A polyomino of 13 squares in the magnetic field B = 1.5

· ■ · · ·
· ■ ■ ■ ■
■ ■ ■ ■ ■
■ ■ ■ · ·

These unit squares have the origin at the picture's lower left corner. Bound the lowest eigenvalue λ₁ of the continuum (−i∇ − A)², with curl A = B and hard walls.

Bounds, including that on |A|, are rounded outwards (lower ones down, upper ones up). Percentages come from the printed bounds.

The flux is 1.5×13/2π = 3.10 quanta. Take A = B(−0.6y + 1.1, 0.4x − 0.8).

hull corner | A/B | squared
(5, 1) | (0.5, 1.2) | 1.69
(5, 3) | (−0.7, 1.2) | 1.93
(2, 4) | (−1.3, 0) | 1.69
(1, 4) | (−1.3, −0.4) | 1.85
(0, 2) | (−0.1, −0.8) | 0.65
(0, 0) | (1.1, −0.8) | 1.85
(3, 0) | (1.1, 0.4) | 1.37

So |A| ≤ 1.39B, and by the triangle inequality no √λₙ moves faster than 1.39 per unit of B. If the bound so carried for level n exceeds Ritz value n − 1, Lehmann–Goerisch restores tight lower bounds below n. Each step thus spends at least one level. At B = 0, where Lehmann–Goerisch starts the chain from Liu's bound on a higher level, 2.2064 ≤ λ₁ ≤ 2.2067. Each row carries one bound to the next field, checks it against the Ritz value below it, and encloses λ₁ there.

at the old B | new B | carried bound | Ritz | λ₁
λ₂₃ ≥ 28.34 | 0.02 | (√28.34 − 0.0278)² ≥ 28.04 | λ₂₂ ≤ 27.63 | 2.206 to 2.207
λ₂₂ ≥ 27.44 | 0.07 | (√27.44 − 0.0695)² ≥ 26.71 | λ₂₁ ≤ 26.37 | 2.207 to 2.208
λ₂₁ ≥ 26.18 | 0.15 | (√26.18 − 0.1112)² ≥ 25.05 | λ₂₀ ≤ 24.88 | 2.209 to 2.210
λ₁₉ ≥ 24.42 | 0.17 | (√24.42 − 0.0278)² ≥ 24.14 | λ₁₈ ≤ 23.91 | 2.210 to 2.211
λ₁₈ ≥ 23.72 | 0.23 | (√23.72 − 0.0834)² ≥ 22.91 | λ₁₇ ≤ 22.74 | 2.213 to 2.215
λ₁₇ ≥ 22.54 | 0.38 | (√22.54 − 0.2085)² ≥ 20.60 | λ₁₆ ≤ 20.49 | 2.226 to 2.228
λ₁₆ ≥ 20.39 | 0.42 | (√20.39 − 0.0556)² ≥ 19.89 | λ₁₅ ≤ 19.70 | 2.231 to 2.232
λ₁₅ ≥ 19.63 | 0.46 | (√19.63 − 0.0556)² ≥ 19.14 | λ₁₄ ≤ 18.95 | 2.236 to 2.237
λ₁₄ ≥ 18.88 | 0.54 | (√18.88 − 0.1112)² ≥ 17.92 | λ₁₃ ≤ 17.77 | 2.247 to 2.249
λ₁₃ ≥ 17.70 | 0.67 | (√17.70 − 0.1807)² ≥ 16.21 | λ₁₂ ≤ 16.05 | 2.270 to 2.271
λ₁₂ ≥ 15.98 | 0.8 | (√15.98 − 0.1807)² ≥ 14.56 | λ₁₁ ≤ 14.49 | 2.297 to 2.298
λ₁₀ ≥ 14.19 | 0.95 | (√14.19 − 0.2085)² ≥ 12.66 | λ₉ ≤ 12.58 | 2.334 to 2.335
λ₉ ≥ 12.53 | 1.05 | (√12.53 − 0.139)² ≥ 11.56 | λ₈ ≤ 11.47 | 2.362 to 2.363
λ₈ ≥ 11.41 | 1.14 | (√11.41 − 0.1251)² ≥ 10.58 | λ₇ ≤ 10.50 | 2.389 to 2.390
λ₆ ≥ 10.31 | 1.45 | (√10.31 − 0.4309)² ≥ 7.728 | λ₅ ≤ 7.678 | 2.500 to 2.501
λ₅ ≥ 7.615 | 1.5 | (√7.615 − 0.0695)² ≥ 7.236 | λ₄ ≤ 6.956 | 2.52061 to 2.52095

After 16 steps with 1476 quintic functions (6.1 s), 2.52061 ≤ λ₁ ≤ 2.52095, a width of 0.11% of the magnetic shift, which is about 2.52095 − 2.2064 = 0.31455. Also 3.729 ≤ λ₂ ≤ 3.730 and 5.062 ≤ λ₃ ≤ 5.064. The Landau bound λ₁ ≥ B reaches 60% of λ₁, and the diamagnetic bound, which is the field-free 2.2064, reaches 88%. Uncertified, the field-free state has the position covariance C ≈ [0.536, 0.155; 0.155, 0.300], so its shift B² det C/tr C ≈ 0.368 in the best linear gauge is 1.17 times the true one.